LiBe⁶⁺ at a bond length of 3, 3pπ state: a lower bound for an excited state, by cutting at its nodes

An electron moves around two fixed nuclei on the z axis: A, of charge 4, at z = −1.5, and B, of charge 3, at z = 1.5. Its distances are a from A and b from B. In atomic units, without the constant Coulomb energy between A and B,
  H = −∇²/2 + V, with V = −4/a − 3/b.
Use the prolate spheroidal coordinates λ = (a + b)/3 and μ = (a − b)/3, and let p = λ² − μ², so that λ ≥ 1, −1 ≤ μ ≤ 1 and V = 2μ/(3p) − 14λ/(3p). The eigenfunctions with angular momentum 1 about the axis can be taken to be (x + iy) times a function of λ times a function of μ. E is the energy of the one with one node in λ and no nodes in μ, named here by its united-atom limit. Numerically, E ≈ −1.61270 (computed). The task is to prove E ≥ −1.615 without a basis set.

With the factor x + iy taken out, 4.5p(H + 1.615) acts as the sum of
  L = −(λ² − 1)∂²/∂λ² − 4λ∂/∂λ + 7.2675λ² − 21λ and
  M = −(1 − μ²)∂²/∂μ² + 4μ∂/∂μ + 3μ − 7.2675μ².
Let F be L's eigenvalue with one node, and G be M's with no nodes. If −1.615 is replaced by a higher energy, F + G falls, because p > 0, and it vanishes at E. So the claim is that F + G ≥ 0. Numerically F ≈ 2.6229 and G ≈ −2.5899, so the two lower bounds can afford to lose 0.0330 between them.

To bound an eigenvalue with n nodes, cut the range at any n points. Vanishing there is n conditions, so by the min–max principle the eigenvalue is at least the lowest of the pieces' own lowest eigenvalues, for functions that vanish at the cuts. Nothing is lost if the cuts are at the true nodes. By Barta's inequality, a piece's lowest eigenvalue is at least the infimum of w = Lφ/φ, or Mφ/φ, for any smooth φ that is positive inside it. Take φ to be exp(−S) times a factor that vanishes at the cuts, with separate coefficients in S on each piece. Each round works on one variable, and first tries moving its cuts, if any are free to move. If there are none, or that wins back too little of the loss, it adds a term instead. The terms to try are drawn at random from a short list, with some constants sized from the computed mean of λ on its outermost piece. They are judged by the total over the pieces, since moving the cuts can share out a gain. Optimized values are only computed. The losses come from the printed numbers, as does the final percentage, which is rounded up.

A hydrogen-like 3p orbital with this energy has its radial node at r ≈ 1.11. At that distance from the axis in the midplane, λ = √(1 + 4r²/9), so first cut at λ = 1.2. With only λ in S, some piece has no bound (computed), so include ln(λ) too.
On 1 ≤ λ ≤ 1.2, with φ = (1.2 − λ) exp(−αλ − β ln(λ)),
  w = −β(λ² − 1)/λ² + 4β + (4α − 21)λ + 7.2675λ² − 2β(λ² − 1)/(λ(1.2 − λ)) − 2α(λ² − 1)/(1.2 − λ) + 4λ/(1.2 − λ) − (β/λ + α)²(λ² − 1).
The best choice is α ≈ 7.42 and β ≈ −2.56, for which inf w ≈ 25.7.
On λ ≥ 1.2, with φ = (λ − 1.2) exp(−αλ − β ln(λ)),
  w = −β(λ² − 1)/λ² + 4β + (4α − 21)λ + 7.2675λ² + 2β(λ² − 1)/(λ(λ − 1.2)) + 2α(λ² − 1)/(λ − 1.2) − 4λ/(λ − 1.2) − (β/λ + α)²(λ² − 1).
The best choice is α ≈ −1.01 and β ≈ 7.76, for which inf w ≈ −9.1.

μ needs no cut.
On −1 ≤ μ ≤ 1, with φ = exp(−αμ),
  w = −α²(1 − μ²) + (3 − 4α)μ − 7.2675μ².
The best choice is α ≈ 0.750, for which inf w ≈ −7.3.

Round 1. The bounds lose 12 on F and 4.7 on G, so work on F. The lowest piece is λ ≥ 1.2. A piece's level rises as it shrinks, so adjust the cut numerically, towards equal bounds. Rounded, the new cut is at λ = 1.5256, and inf w on the pieces is 2.593 and 2.594.

Round 2. The bounds lose 0.030 on F and 4.7 on G, so work on G. The best S is about 0.75μ, for which w is −6.0, −2.2, −0.6, −1.6 and −4.9 at μ = −0.9, −0.5, 0, 0.4 and 0.8. Try another term in S:
  term | inf w
  1/(2 + μ) | −4.087
  1/(2 − μ) | −2.730
  μ⁶ | −4.502
Keep 1/(2 − μ), so that S = αμ + β/(2 − μ).

Round 3. The bounds lose 0.030 on F and 0.14 on G, so work on G. The best S is about 2.642μ − 6.8/(2 − μ), for which w is −2.73, −2.67, −2.59, −2.73 and 0.01 at μ = −0.9, −0.5, 0, 0.4 and 0.8. Try another term in S:
  term | inf w
  ln(1 + μ²) | −2.661
  1/(2 + μ) | −2.713
  ln(2 − μ) | −2.652
  ln(2 + μ) | −2.705
  μ⁴ | −2.729
Keep ln(2 − μ), so that S = αμ + β/(2 − μ) + γ ln(2 − μ).

Round 4. The bounds lose 0.030 on F and 0.062 on G, so work on G. The best S is about 3.4607μ − 0.76/(2 − μ) + 4.3 ln(2 − μ), for which w is −2.577, −2.634, −2.521, −2.638 and −1.714 at μ = −0.9, −0.5, 0, 0.4 and 0.8. Try another term in S:
  term | inf w
  ln(2 + μ) | −2.6205
  ln(1 + μ²) | −2.6093
  μ⁶ | −2.6363
  μ² | −2.6014
Keep μ², so that S = αμ + β/(2 − μ) + γ ln(2 − μ) + δμ².

Round 5. The bounds lose 0.030 on F and 0.012 on G, so work on F. An attempt to move the cut gains little. The piece whose bound is furthest below its own computed level is λ ≥ 1.5256, where the best S is about 2.60006λ − 0.46 ln(λ), for which w is 2.700, 2.653, 2.602, 4.074 and 15.192 at λ = 1.6, 1.9, 2.6, 4.4 and 7.8. Try another term in S:
  term | inf w on each piece
  λ² | 2.5991, 2.5939
  ln(3 + λ) | 2.5995, 2.6251
  ln(1 + λ) | 2.5999, 2.6420
On the unbounded piece, λ² or λ³ would send w to −∞, so neither is ever used there, and the last entry in such a row is just the old bound.
Keep ln(1 + λ), which has the highest total, so that S = αλ + β ln(λ) + γ ln(1 + λ).

Round 6. The bounds lose 0.023 on F and 0.012 on G, so work on F. The lowest piece is 1 ≤ λ ≤ 1.5256. A piece's level rises as it shrinks, so adjust the cut numerically, towards equal bounds. Rounded, the new cut is at λ = 1.52484, and inf w on the pieces is 2.6210 and 2.6210.

The bounds are now about 2.6210 and −2.6014, whose sum is safely positive. So it is enough to prove F ≥ 2.61 and G ≥ −2.61. On each piece, try subsets of the terms, and keep the fewest that leave room for rounding. Round their coefficients one at a time, optimizing the rest again. With these rounded coefficients, each piece's inequality is one for a polynomial on an interval, and is proved by Bernstein subdivision:
  1 ≤ λ ≤ 1.52484: φ = (1.52484 − λ) exp(−S) with S = 2.735λ − 1.1 ln(1 + λ) gives w ≥ 2.61
  λ ≥ 1.52484: φ = (λ − 1.52484) exp(−S) with S = 2.6957λ − 0.118 ln(λ) − 0.8 ln(1 + λ) gives w ≥ 2.61
  −1 ≤ μ ≤ 1: φ = exp(−S) with S = 6.49μ + 6.1/(2 − μ) + 13.7 ln(2 − μ) + 0.34μ² gives w ≥ −2.61
Hence F + G ≥ 0, and E ≥ −1.615, which is within 0.15% of the computed E.